A donor in a parabolic well and a perpendicular magnetic field

The confinement has ω_z = 0.25, and B = 3 lies along z. In effective atomic units and without spin, H = ½(p + A)² + 0.03125z² − 1/r, with A = (−1.5y, 1.5x, 0). Enclose E, the lowest level with L_z = m = 0 and even parity under z → −z, in the 3D continuum.

Bounds, including intermediate ones, are rounded outwards (lower ones down, upper ones up). Gaps and percentages come from the printed numbers.

In this sector H = H₀ − 1/r with H₀ = ½p² + 1.125ρ² + 0.03125z², where ρ² = x² + y². Its transverse frequency is 1.5. Its spectrum in the sector starts at E₀ = 1.5 + 0.5·0.25 = 1.625.

Dropping the harmonic terms leaves the Coulomb level n = 1, so E ≥ −1/2. By the diamagnetic inequality, 0.275(p + A)² − 1/r ≥ −0.5/0.55. The rest of H is at least 0.758, so E ≥ −0.152. Giving 0.305p² to the attraction puts its level n = 1 at −0.5/0.61. Then H₀ − 0.305p² starts at 1.625·√0.39 ≥ 1.014. Together, E ≥ 0.194. From above, the trial function e^(−λr) with nℓ = 1s has ⟨H⟩ = 0.5λ² − λ + (73/32)/λ², and λ = 1.8 gives E ≤ 0.525.

To prove E ≥ ε, show that H − ε has no negative eigenvalue. For a share t of the kinetic energy, write H − ε = [t(p² + λ²)/2 − 1/r] + W. The bracket is diagonal in the Sturmians, which are Coulomb functions with the common exponent λ and ⟨1/r⟩ = 1. Its entries are tλn − 1, with n = radial nodes + ℓ + 1, so only the first few are negative. If W ≥ 0, then W ≥ WP(PWP)⁻¹PW for any projector P (Aronszajn), and with P on a few Sturmians that leaves a finite matrix. For one function φ, with w = ⟨s, Wφ⟩ on each Sturmian s, the determinant changes sign, so that one negative eigenvalue is lifted, if ⟨φ, Wφ⟩ + Σw²/(tλn − 1) < 0. Sturmians left out of a table have w = 0.

Take t = 0.392, λ = 2.2 and ε = 0.314. Then H₀ − 0.196p² starts at 1.625·√0.608 ≥ 1.2670. That is at least ε + tλ²/2 = 1.26264, so W ≥ 0. For the single Sturmian φ with nℓ = 1s,
  Wφ = [1.3376/r − 2.734 + 1.125ρ² + 0.03125z²]φ.
The table has each operator's element between s and φ at λ = 1. By scaling, w is their sum with the weights −2.734/2.2 ≈ −1.2427, 1.125/2.2³ ≈ 0.10565 and 0.03125/2.2³ ≈ 0.0029348, plus 1.3376 for s = φ.
s (nℓ) | overlap | ρ² | z² | w | tλn − 1 | w²/(tλn − 1)
1s | 1 | 2 | 1 | 0.3091 | −0.1376 | −0.6944
2s | −√2/2 | −3√2 | −3√2/2 | 0.4243 | 0.7248 | 0.2484
3s | 0 | 2√3 | √3 | 0.3711 | 1.5872 | 0.08677
3d | 0 | −√6 | √6 | −0.2516 | 1.5872 | 0.03988
4s | 0 | −1 | −1/2 | −0.1071 | 2.4496 | 0.004683
4d | 0 | 1 | −1 | 0.1027 | 2.4496 | 0.004306
The last column and ⟨φ, Wφ⟩ = 0.3091 add up to −0.0013 < 0. That lifts the bracket's only negative entry, so E ≥ 0.314.

Now P takes all Sturmians with n ≤ N. The upper bound is Rayleigh–Ritz's in the same shells, with its own λ, and both are checked in interval arithmetic.
N | functions | λ | t | lower | upper | gap/binding | seconds, given λ
1 | 1 | 2.1 | 0.417 | 0.316 | 0.53 | 0.17 | 0.01
2 | 2 | 2.9 | 0.254 | 0.328 | 0.428 | 0.078 | 0.01
3 | 4 | 2.3 | 0.36 | 0.3435 | 0.366 | 0.018 | 0.01
5 | 9 | 2.3 | 0.359 | 0.3486 | 0.3522 | 0.0028 | 0.01
7 | 16 | 3 | 0.2374 | 0.35057 | 0.35097 | 3.1e-4 | 0.02
10 | 30 | 4 | 0.144 | 0.3507769 | 0.3507962 | 1.5e-5 | 0.02
14 | 56 | 4 | 0.144 | 0.35078631 | 0.35078673 | 3.3e-7 | 0.03
The binding energy obeys 1.27421327 ≤ E₀ − E ≤ 1.27421369, and relative gaps use its lower end. The earlier lower bounds fall short of the best upper one by 67% (free atom), 39% (diamagnetic inequality), 12% (shared kinetic energy) and 2.9% (one-function projection). For a host like InP (mass 0.08, permittivity 12.5) the energy unit is 13.9 meV, so this level lies about 17.7 meV below E₀ at 28.9 T.

Perturbation theory from −1/2 adds 73/32 at first order, and −18.65 (ℓ = 0) and −6125/1536 (ℓ = 2) at second order. Its total, −20.9, is below the best lower bound by 1670% of the binding energy.

Keeping only the lowest angular momenta, at N = 10 and the same λ, with t searched afresh:
max ℓ | its weight in ψ at N = 14 (uncertified) | lower | upper
0 | 0.9721 | 0.335 | 0.409
2 | 0.0265 | 0.3497 | 0.3556
4 | 0.0013 | 0.35067 | 0.35127
6 | 8.7e-5 | 0.350766 | 0.350839

The best Ritz function's moments (uncertified), with the first trial's in brackets, are ⟨1/r⟩ ≈ 1.58 (1.80), ⟨ρ²⟩ ≈ 0.495 (0.617) and ⟨z²⟩ ≈ 0.472 (0.309).

Other levels, bounded the same way:
sector | level | lower | upper | level − E ≥ | ≤
m = 0, odd in z | 1 | 1.3140 | 1.3141 | 0.9632 | 0.9634
m = −1, even in z | 1 | 0.8259 | 0.8260 | 0.4751 | 0.4753
m = −1, odd in z | 1 | 1.3928 | 1.3929 | 1.0420 | 1.0422

Varying B:
B | E₀ | binding at least | at most
1.05 | 0.65 | 0.9464 | 0.9465
2.1 | 1.175 | 1.1457 | 1.1458
3 | 1.625 | 1.2742 | 1.2743
4.2 | 2.225 | 1.4133 | 1.4134